The mixture A₅B in a one-dimensional trap, with Gaussian forces

Five bosons A of mass 2 and one particle B of mass 1 move in ℝ, each with p²/2m + ½mx² (ħ = ω = 1). A pair at distance r has V = exp(−r²) for AA and V = −exp(−r²) for AB. E is the ground-state energy.

Bounds, including those on the pairs' levels, are rounded outwards (lower ones down, upper ones up). The gap and percentages come from the printed numbers.

The total mass is 10 + 1 = 11. Post's identity makes H − 1/2 a sum of pair terms ½wp² + ½kr² + V, with k = mm′/11 and w = (m + m′)²/(11mm′). Bazley's projection certifies their levels.
pair | number | k | w | √(wk) | first order | level ≥
AA | 10 | 4/11 | 4/11 | 0.3636 | 0.1818 + 0.7071 | 0.7434
AB | 5 | 2/11 | 9/22 | 0.2727 | 0.1364 − 0.6325 | −0.5951
So E ≥ 0.5 + 10 × 0.7434 − 5 × 0.5951 = 4.9585.

The internal kinetic energy of A₅ can be reshared, since any normalized mix of pᵢ − P/N, pⱼ − P′/N′ and two species' relative momentum is conjugate to r, with P and P′ their total momenta. A share s from N bosons of total mass M gives like pairs w = 4s/M, and n unlike pairs √w = Σ√(s(N − 1)²/Mn) + √((M + M′)²/11MM′n). A gives 0.62 (was 10/11) to AA and 0.38 (was 1/11) to AB (0.22 s to optimize).
pair | w, rounded down | √(wk) | first order | level ≥
AA | 0.62 × 2/5 ≥ 0.24800 | 0.3003 | 0.1502 + 0.7401 | 0.7162
AB | [√(0.38 × 8/25) + √(11/50)]² ≥ 0.66872 | 0.34869 | 0.1743 − 0.5854 | −0.5038
Now E ≥ 0.5 + 10 × 0.7162 − 5 × 0.5038 = 5.1430.

From above take exp(−½Σar²), with a = 0.14 for AA and 0.37 for AB. A pair has ⟨r²⟩ = (1/2)R and ⟨exp(−r²)⟩ = (1 + R)^(−1/2), where R is its resistance in a network of conductances a. Modes within A have stiffness 5 × 0.14 + 1 × 0.37 = 1.07. Energies are rounded up.
pair | R | (1/4)a(1/m + 1/m′) | (1/4)kR | ⟨V⟩ | all such pairs
AA | 2/1.07 ≈ 1.869 | 0.0350 | 0.1700 | 0.5904 | 7.9540
AB | (4/5)/1.07 + 1/1.850 ≈ 1.2882 | 0.1388 | 0.0586 | −0.6610 | −2.3180
With the centre of mass, E ≤ 6.1360.

So 5.1430 ≤ E ≤ 6.1360. The gap 0.9930 is 11% of the trial state's Σ|⟨V⟩| = 9.21, and resharing closed 16% of Post's. Gaussians of the unrounded widths overshoot the reshared levels by totals of 0.7737 for AA and 0.1559 for AB, leaving 0.0634 for the trial state's extra kinetic energy and rounding. Repulsion wins, as E is above the free 3.

Changing only AB gives:
V for AB | A's share to AB | Post | reshared | upper
exp(−r²) | 0.16 | 10.716 | 10.728 | 11.751
−0.5 exp(−r²) | 0.27 | 6.883 | 6.953 | 7.739
−2 exp(−r²) | 0.51 | 0.840 | 1.290 | 2.694